He⁺ in a spherical cavity with a harmonic potential: Temple and Lehmann bounds

In atomic units, H = −½∇² − 2/r + 32r² acts in the 3D continuum region r < 0.5, with ψ = 0 at r = 0.5. Enclose E, the lowest level with ℓ = 0. Levels are counted within that sector.

Bounds, including intermediate ones, are rounded outwards (lower ones down, upper ones up). Gaps and percentages come from the printed numbers.

If E < ρ ≤ E₂, the second level, then (H − E)(H − ρ) ≥ 0. That gives Temple's E ≥ ⟨H⟩ − variance/(ρ − ⟨H⟩) whenever ⟨H⟩ < ρ. The term 32r² is at least 0. Removing the wall at r = 0.5 lowers every level, to the Coulomb level n = 2, so E₂ ≥ −2²/(2·2²) = −0.5000. A share 0.16 of the kinetic energy holds −2/r above its level n = 1, −2/0.16. The other 0.84 sees the empty cavity, whose second level exceeds 78.95, so E₂ ≥ 0.84·78.95 − 2/0.16 ≥ 53.81. The tangent 2/r ≤ (3/32)/r² + 32/3 turns the empty cavity's Bessel order 1/2 into 1/4. That function's second positive zero exceeds 5.906, so E₂ ≥ 5.906²/0.5 − 32/3 ≥ 59.09. Rounding down, take ρ = 59.

Put r = ½x and write the radial function as f(x). On 0 < x < 1,
  Hf = [−2x f″ − 4f′ − (4 − 8x³)f]/x.
The measure is x² dx, and f needs f(1) = 0. The first three basis functions are
  f₁ = 1 − x,  Hf₁ = 4 + 8x² − 8x³
  f₂ = x − x²,  Hf₂ = −4/x + 8 + 4x + 8x³ − 8x⁴
  f₃ = x² − x³,  Hf₃ = −12 + 20x + 4x² + 8x⁴ − 8x⁵
i, j | ⟨fᵢ, fⱼ⟩ | ⟨fᵢ, Hfⱼ⟩ | ⟨Hfᵢ, Hfⱼ⟩
1, 1 | 1/30 | 43/105 | 2432/315
1, 2 | 1/60 | 26/105 | 2804/315
2, 2 | 1/105 | 73/315 | 55624/3465
1, 3 | 1/105 | 52/315 | 31468/3465
2, 3 | 1/168 | 58/315 | 56612/3465
3, 3 | 1/252 | 227/1386 | 880808/45045

Alone, f₁ has ⟨H⟩ = 86/7 ≈ 12.286 and variance 80.68. Subtracting 80.68/46.71 ≈ 1.727 gives E ≥ 10.55.
The 2×2 secular equation 21ε² − 1784ε + 17776 = 0 has roots 11.529 and 73.424 (rounded up), so E ≤ 11.529. Lehmann's vector, which maximizes the Temple bound, is near
  f = 5f₁ − 2f₂ = 5 − 7x + 2x²,
  Hf = 8/x + 4 − 8x + 40x² − 56x³ + 16x⁴,
with ⟨H⟩ = 3914/339 ≈ 11.546 and variance 13.88. Subtracting 13.88/47.45 ≈ 0.293 gives E ≥ 11.253.
The 3×3 secular equation ε³ − 273.758ε² + 16752.5ε − 157874 ≈ 0 has roots 11.492, 72.336 and 189.94 (rounded up), so E ≤ 11.492. Lehmann's vector is near
  f = 8f₁ − 3f₃ = 8 − 8x − 3x² + 3x³,
  Hf = 68 − 60x + 52x² − 64x³ − 24x⁴ + 24x⁵,
with ⟨H⟩ = 91290/7909 ≈ 11.5425 and variance 3.568. Subtracting 3.568/47.46 ≈ 0.0752 gives E ≥ 11.4673.

More polynomials close the gap, which is given relative to Δ = E₂ − E ≈ 57.4:
functions | Ritz upper | Temple with Ritz's vector | Lehmann lower | gap/Δ | seconds
1 | 12.3 | 10.5 | 10.5 | 0.031 | 0.001
2 | 11.53 | 11.24 | 11.25 | 0.0049 | 0.002
3 | 11.492 | 11.420 | 11.469 | 4.0e-4 | 0.003
4 | 11.48589 | 11.48509 | 11.48549 | 7.0e-6 | 0.005
6 | 11.485860772 | 11.485860526 | 11.485860674 | 1.7e-9 | 0.007

The lower bound that each floor gives, with three functions (the last is min Hψ/ψ for a polynomial with one node):
floor | ρ | Lehmann
free atom | −0.5 | no bound
shared kinetic energy | 53.81 | 11.4616
inverse-square tangent | 59.09 | 11.4697
local energy | 68.8 | 11.4837
At ρ = 59, raising the lower bound from 11.469 to 11.485860674 closes 73% of the 3-function gap.

Local-energy bounds on the lowest level at four values of ℓ:
ℓ | lower | upper
0 | 11.485 | 11.486
1 | 35.773 | 35.774
2 | 63.312 | 63.313
3 | 95.434 | 95.435
So E lies below every level of ℓ = 1, 2 and 3.